Effective mass along ∇x from the ground state's density, in a centred rectangular lattice with plane group cm

In the infinite continuum, H = −∇² + (∇²√ρ)/√ρ has ground state √ρ, where

ρ = 1 − 0.25 C₁ + 0.5 C₂
C₁ = cos x sin y
C₂ = cos 3x cos y

The coordinates are the phases of the reciprocal basis vectors, in which ∇² = ∂x² + 2∂y². For small k along ∇x the lowest band is φ|k|². Bound φ = m/m*, which is also a mean-field condensate's superfluid fraction at this density.

Bounds are rounded outwards (lower ones down, upper ones up). Percentages come from the printed numbers.

For periodic u, the state √ρ exp(iκ(x + u)) has energy κ²J, where J = ⟨ρ|∇(x + u)|²⟩ is a mean over the cell. The best u is exact to order κ², so φ = min J. Subdividing the cell proves 0.44 ≤ ρ ≤ 1.56, so φ ≥ 0.44. By Cauchy–Schwarz, any conserved current also gives a lower bound. A uniform one gives φ ≥ 1/⟨1/ρ⟩ ≥ 0.91, and straight streamlines (Leggett) the mean of each line's harmonic mean, φ ≥ 0.91. At fixed x, ρ averages to 1, so no u(x) improves on φ ≤ 1.

Any u has a residual r = ∇·ρ∇(x + u), and correcting it would lower J by exactly ⟨r (−∇·ρ∇)⁻¹ r⟩. Replacing ρ there by its extremes puts the minimum between J − R/0.44 and J − R/1.56, where R = ⟨r (−∇²)⁻¹ r⟩. These eight waves are needed, with −∇²f = tf:

wave | t | mean square
f₁ = sin x sin y | 3 | 1/4
f₂ = sin 3x cos y | 11 | 1/4
f₃ = sin 2x | 4 | 1/2
f₄ = sin 2x sin 2y | 12 | 1/4
f₅ = sin 2x cos 2y | 12 | 1/4
f₆ = sin 4x sin 2y | 24 | 1/4
f₇ = sin 6x | 36 | 1/2
f₈ = sin 6x cos 2y | 44 | 1/4

∇x·∇C₁ = −f₁ and ∇x·∇C₂ = −3 f₂. So u = 0 has r = 0.25 f₁ − 1.5 f₂ and R = 0.25²×(1/4)/3 + 1.5²×(1/4)/11 ≈ 0.05634, giving 0.871 ≤ φ ≤ 0.964, which gains nothing from below. Next vary u in f₁ and f₂.

−∇·(C₁∇f₁) = (1/2) f₃ − (3/2) f₅
−∇·(C₂∇f₁) = −(1/2) f₄ + 2 f₆
−∇·(C₁∇f₂) = (5/2) f₄ + 4 f₆
−∇·(C₂∇f₂) = (9/2) f₇ + (11/2) f₈

With coefficients c₁ and c₂, J = 1 − 0.125 c₁ + 0.75 c₂ + 0.75 c₁² + 2.75 c₂². Near its minimum, u = 0.08 f₁ − 0.14 f₂ has J ≈ 0.94370 and
r = 0.01 f₁ + 0.04 f₂ + 0.01 f₃ − 0.0675 f₄ − 0.03 f₅ − 0.22 f₆ + 0.315 f₇ + 0.385 f₈.
Then R ≈ 0.00290 (its largest parts being 48% from f₇, 29% from f₈ and 17% from f₆), so 0.9371 ≤ φ ≤ 0.9419. The best u has the symmetry of ∇x·∇ρ, and all such waves up to a cutoff give:

symmetrized waves in u | J ≤ | φ ≥ | φ ≤ | width/(1 − φ) | time
5 with t ≤ 11 | 0.9437 | 0.9374 | 0.9419 | 7.6% | 0.9 ms
12 with t ≤ 24 | 0.9431 | 0.9380 | 0.9417 | 6.2% | 0.7 ms
29 with t ≤ 51 | 0.94075 | 0.94041 | 0.94065 | 0.40% | 0.8 ms
65 with t ≤ 123 | 0.940583 | 0.940563 | 0.940578 | 0.025% | 1 ms
144 with t ≤ 267 | 0.94057284 | 0.94057272 | 0.94057281 | 0.00015% | 2 ms

So 1.06318191 ≤ m*/m ≤ 1.06318202. Second order in ρ − 1 gives 1 − 0.05634, which is provably too high, by about 5.2% of 1 − φ. Along ∇y, φ lies in [0.9770, 0.9771], so that direction is lighter.

Changing the modulation gives:

ρ | second order | certified φ
1 − 0.125 C₁ + 0.25 C₂ | 0.9859 | [0.9857, 0.9858]
1 + 0.5 C₂ | 0.9489 | [0.9465, 0.9466]
1 − 0.25 C₁ | 0.9948 | [0.9947, 0.9948]